From DQ towards DQG, one inequality at a time: quartet OsCl, (11e, 8o)

The bond length is set to 2.18 Å. H is the Coulomb Hamiltonian of 11 electrons in the 8 natural orbitals of a ⁴A₁ CASSCF/def2-SVP (core potential on Os) solution, with 11 inner orbitals (7 a₁, 2 b₁, 2 b₂) kept full. This finite model is defined by its integrals in double precision, and its lower bounds say nothing about the continuum.

Orbitals (C2v labels; main atomic weights):
1 (b₁), 2 (b₂): Cl 3pπ
3 (a₁): Os 5dδ
4 (a₁): σ; Cl 3p 54%, Os 5d 45%
5 (b₁), 6 (b₂): Os 5dπ
7 (a₂): Os 5dδ
8 (a₁): σ*; Os 6s 49%, Os 5d 25%

The determinant Φ with occupations |22221110⟩ and unpaired spins up lies at −549.1871 hartree. E is H's lowest quartet eigenvalue, in millihartree (mEh) from there, and −E will be called the correlation energy. Starting from the DQ lower bound, how much does each short violated inequality of type G buy?

Energy bounds are rounded outwards (lower ones down, upper ones up). The gaps and percentages that follow come from the printed numbers.

⟨H⟩ is linear in the one- and two-electron density matrices (the moments), so its minimum under conditions that every state obeys is a lower bound, here certified in interval arithmetic. The minimizing moments are called the optimum. With annihilators a, occupations n = a†a and their total N, ⟨B†B⟩ ≥ 0 for any linear combination B of monomials aa (D), a†a† (Q) or a†a (G). The moments are averaged over the quartet (Ψ's below, too), and obey the sum rules ⟨S²⟩ = 15/4 and ⟨X(N − 11)⟩ = 0 for X = 1 or a†a.

Full CI (123 ⁴A₁ functions) gives a state Ψ with the leading weights |22221110⟩ 0.971, |22201112⟩ 0.011, |22211111⟩ 0.0048, |22121111⟩ 0.0042, |12212111⟩ 0.0035, |21211211⟩ 0.0035 and occupations 1.995, 1.995, 1.995, 1.966, 1.004, 1.004, 1.000, 0.040. Another quartet lies only about 4.0 mEh higher, so an optimum may resemble a mixture of states more than Ψ. Ψ proves E ≤ −20.32 and is numerically exact, so a lower bound's gap to that is its own slack. DQ gives E ≥ −108.7, a gap of 435% of the correlation energy, and DQG gives E ≥ −29.51 (45%, in 0.2 s). Each step below finds a few monomials that expose a violation in the last optimum, imposes the condition on all their combinations (a small block of its matrix), and minimizes again. Progress is given as a share of the way from DQ to DQG. Moments are uncertified, and those of the DQ optimum include the occupations 1.949, 1.949, 1.557, 1.929, 1.207, 1.207, 1.061, 0.141.

Step 1. The optimum violates G on orbitals 3 [Os 5dδ], 5, 6 [Os 5dπ] and 7 [Os 5dδ]. Take B₁ = a†₇↑a₆↑ and B₂ = a†₃↑a₅↑.
rounded mean of | Ψ | DQ
B₁†B₁ = n₆↑(1−n₇↑) = n₆↑ − n₆↑n₇↑ | 0.168 | 0.162
B₂†B₂ = (1−n₃↑)n₅↑ = n₅↑ − n₃↑n₅↑ | 0.001 | 0.037
B₁†B₂ = a†₆↑a₇↑a†₃↑a₅↑ = a†₃↑a†₆↑a₇↑a₅↑ | 0.000 | −0.195
In the last column the cross term's size exceeds the Cauchy–Schwarz limit √(0.162×0.037) = 0.077. For B = B₁ + B₂, ⟨B†B⟩ = 0.162 + 0.037 − 2×0.195 = −0.191, against 0.169 in Ψ. Then E ≥ −106.7, up by 2.0, and 2.5% of the way.

Step 2. The optimum violates G on orbitals 5 [Os 5dπ] and 7 [Os 5dδ]. Take B₁ = a†₅↑a₇↑ and B₂ = a†₅↓a₇↓.
rounded mean of | Ψ | after step 1
B₁†B₁ = (1−n₅↑)n₇↑ = n₇↑ − n₅↑n₇↑ | 0.166 | 0.015
B₂†B₂ = (1−n₅↓)n₇↓ = n₇↓ − n₅↓n₇↓ | 0.166 | 0.015
B₁†B₂ = a†₇↑a₅↑a†₅↓a₇↓ = −a†₅↓a†₇↑a₇↓a₅↑ | −0.165 | −0.190
In the last column the cross term's size exceeds the Cauchy–Schwarz limit √(0.015×0.015) = 0.015. For B = B₁ + B₂, ⟨B†B⟩ = 0.015 + 0.015 − 2×0.190 = −0.350, against 0.002 in Ψ. Then E ≥ −106.5, up by 0.2, and 2.8% of the way.

Step 3. The optimum violates G on orbitals 3 [Os 5dδ], 5, 6 [Os 5dπ] and 7 [Os 5dδ]. Take B₁ = a†₇↑a₅↑ and B₂ = a†₃↑a₆↑.
rounded mean of | Ψ | after step 2
B₁†B₁ = n₅↑(1−n₇↑) = n₅↑ − n₅↑n₇↑ | 0.168 | 0.172
B₂†B₂ = (1−n₃↑)n₆↑ = n₆↑ − n₃↑n₆↑ | 0.001 | 0.064
B₁†B₂ = a†₅↑a₇↑a†₃↑a₆↑ = a†₃↑a†₅↑a₇↑a₆↑ | 0.000 | 0.202
In the last column the cross term's size exceeds the Cauchy–Schwarz limit √(0.172×0.064) = 0.105. For B = B₁ − B₂, ⟨B†B⟩ = 0.172 + 0.064 − 2×0.202 = −0.168, against 0.169 in Ψ. Then E ≥ −105.8, up by 0.7, and 3.7% of the way.

Step 4. The optimum violates G on orbitals 6 [Os 5dπ] and 8 [σ*]. For B = a†₆↑a₈↑, B†B = (1−n₆↑)n₈↑ = n₈↑ − n₆↑n₈↑ has the mean 0.009 in Ψ, but −0.034 in that optimum. Then E ≥ −105.4, up by 0.4, and 4.2% of the way.

Step 5. The optimum violates G on orbitals 5, 6 [Os 5dπ], 7 [Os 5dδ] and 8 [σ*]. Take B₁ = a†₅↑a₇↑ and B₂ = a†₆↑a₈↑.
rounded mean of | Ψ | after step 4
B₁†B₁ = (1−n₅↑)n₇↑ = n₇↑ − n₅↑n₇↑ | 0.166 | 0.179
B₂†B₂ = (1−n₆↑)n₈↑ = n₈↑ − n₆↑n₈↑ | 0.009 | 0.000
B₁†B₂ = a†₇↑a₅↑a†₆↑a₈↑ = −a†₆↑a†₇↑a₈↑a₅↑ | 0.000 | −0.100
In the last column B₂ has a mean square of about zero, which by Cauchy–Schwarz leaves no room for such a cross term. For B = B₁ + 2B₂, ⟨B†B⟩ = 0.179 + 4×0.000 − 4×0.100 = −0.221, against 0.202 in Ψ. Then E ≥ −104.8, up by 0.6, and 4.9% of the way.

Step 6. The optimum violates G on orbitals 3 [Os 5dδ], 5 [Os 5dπ] and 8 [σ*]. Take B₁ = a†₅↑a₃↑ and B₂ = a†₅↑a₈↑.
rounded mean of | Ψ | after step 5
B₁†B₁ = n₃↑(1−n₅↑) = n₃↑ − n₃↑n₅↑ | 0.497 | 0.279
B₂†B₂ = (1−n₅↑)n₈↑ = n₈↑ − n₅↑n₈↑ | 0.009 | −0.014
B₁†B₂ = (1 − n₅↑)a†₃↑a₈↑ | −0.008 | −0.109
The last column's −0.014 for B₂ is already impossible, and the cross term makes it worse. For B = B₁ + 2B₂, ⟨B†B⟩ = 0.279 − 4×0.014 − 4×0.109 = −0.213, against 0.501 in Ψ. Then E ≥ −104.3, up by 0.5, and 5.6% of the way.

Step 7. The optimum violates G on orbital 4 [σ]. For B = a†₄↑a₄↓, B†B = (1−n₄↑)n₄↓ = n₄↓ − n₄↑n₄↓ has the mean 0.006 in Ψ, but −0.029 in that optimum. Then E ≥ −102.6, up by 1.7, and 7.7% of the way.

Step 8. The optimum violates G on orbitals 3 [Os 5dδ], 5, 6 [Os 5dπ] and 7 [Os 5dδ]. Take B₁ = a†₇↑a₅↑, B₂ = a†₇↓a₅↓ and B₃ = a†₃↑a₆↑.
rounded mean of | Ψ | after step 7
B₁†B₁ = n₅↑(1−n₇↑) = n₅↑ − n₅↑n₇↑ | 0.168 | 0.230
B₂†B₂ = n₅↓(1−n₇↓) = n₅↓ − n₅↓n₇↓ | 0.168 | 0.230
B₃†B₃ = (1−n₃↑)n₆↑ = n₆↑ − n₃↑n₆↑ | 0.001 | 0.113
B₁†B₂ = a†₅↑a₇↑a†₇↓a₅↓ = −a†₅↑a†₇↓a₇↑a₅↓ | −0.165 | −0.108
B₁†B₃ = a†₅↑a₇↑a†₃↑a₆↑ = a†₃↑a†₅↑a₇↑a₆↑ | 0.000 | 0.161
B₂†B₃ = a†₅↓a₇↓a†₃↑a₆↑ = a†₃↑a†₅↓a₇↓a₆↑ | 0.000 | 0.082
For B = B₁ + B₂ − B₃, the last column gives ⟨B†B⟩ = 0.230 + 0.230 + 0.113 − 2×0.108 − 2×0.161 − 2×0.082 = −0.129, against 0.007 in Ψ. Then E ≥ −101.5, up by 1.1, and 9.1% of the way.

Step 9. The optimum violates G on orbitals 3 [Os 5dδ], 5, 6 [Os 5dπ] and 7 [Os 5dδ]. Take B₁ = a†₆↑a₇↑ and B₂ = a†₃↑a₅↑.
rounded mean of | Ψ | after step 8
B₁†B₁ = (1−n₆↑)n₇↑ = n₇↑ − n₆↑n₇↑ | 0.166 | 0.182
B₂†B₂ = (1−n₃↑)n₅↑ = n₅↑ − n₃↑n₅↑ | 0.001 | 0.043
B₁†B₂ = a†₇↑a₆↑a†₃↑a₅↑ = a†₃↑a†₇↑a₆↑a₅↑ | 0.000 | −0.133
In the last column the cross term's size exceeds the Cauchy–Schwarz limit √(0.182×0.043) = 0.088. For B = B₁ + 2B₂, ⟨B†B⟩ = 0.182 + 4×0.043 − 4×0.133 = −0.178, against 0.170 in Ψ. Then E ≥ −101.5, with no visible gain.

Step 10. The optimum violates G on orbitals 3 [Os 5dδ], 5, 6 [Os 5dπ] and 7 [Os 5dδ]. Take B₁ = a†₆↑a₇↑, B₂ = a†₃↑a₅↑ and B₃ = a†₃↓a₅↓.
rounded mean of | Ψ | after step 9
B₁†B₁ = (1−n₆↑)n₇↑ = n₇↑ − n₆↑n₇↑ | 0.166 | 0.208
B₂†B₂ = (1−n₃↑)n₅↑ = n₅↑ − n₃↑n₅↑ | 0.001 | 0.085
B₃†B₃ = (1−n₃↓)n₅↓ = n₅↓ − n₃↓n₅↓ | 0.001 | 0.085
B₁†B₂ = a†₇↑a₆↑a†₃↑a₅↑ = a†₃↑a†₇↑a₆↑a₅↑ | 0.000 | −0.133
B₁†B₃ = a†₇↑a₆↑a†₃↓a₅↓ = a†₃↓a†₇↑a₆↑a₅↓ | 0.000 | −0.066
B₂†B₃ = a†₅↑a₃↑a†₃↓a₅↓ = −a†₃↓a†₅↑a₅↓a₃↑ | 0.000 | −0.060
For B = B₁ + B₂ + B₃, the last column gives ⟨B†B⟩ = 0.208 + 0.085 + 0.085 − 2×0.133 − 2×0.066 − 2×0.060 = −0.140, against 0.168 in Ψ. Then E ≥ −101.4, up by 0.1, and 9.2% of the way.

Some later steps, taken in the same way:
step | type | the block's lowest eigenvalue | E ≥ | of the way | gap over −E
15 | G | −0.059 | −100.1 | 11% | 393%
20 | G | −0.059 | −97.4 | 14% | 379%
30 | G | −0.012 | −94.0 | 19% | 363%
40 | G | −0.010 | −90.9 | 22% | 347%

At step 10, withdrawing the block of step 1, 2, 3, 4, 5, 6, 7, 8, 9 or 10 would cost under 0.1, under 0.1, under 0.1, under 0.1, 0.5, 0.9, 1.6, 1.2, under 0.1 or 0.1 mEh. After step 40, the whole matrix still has an eigenvalue of −0.35 in G.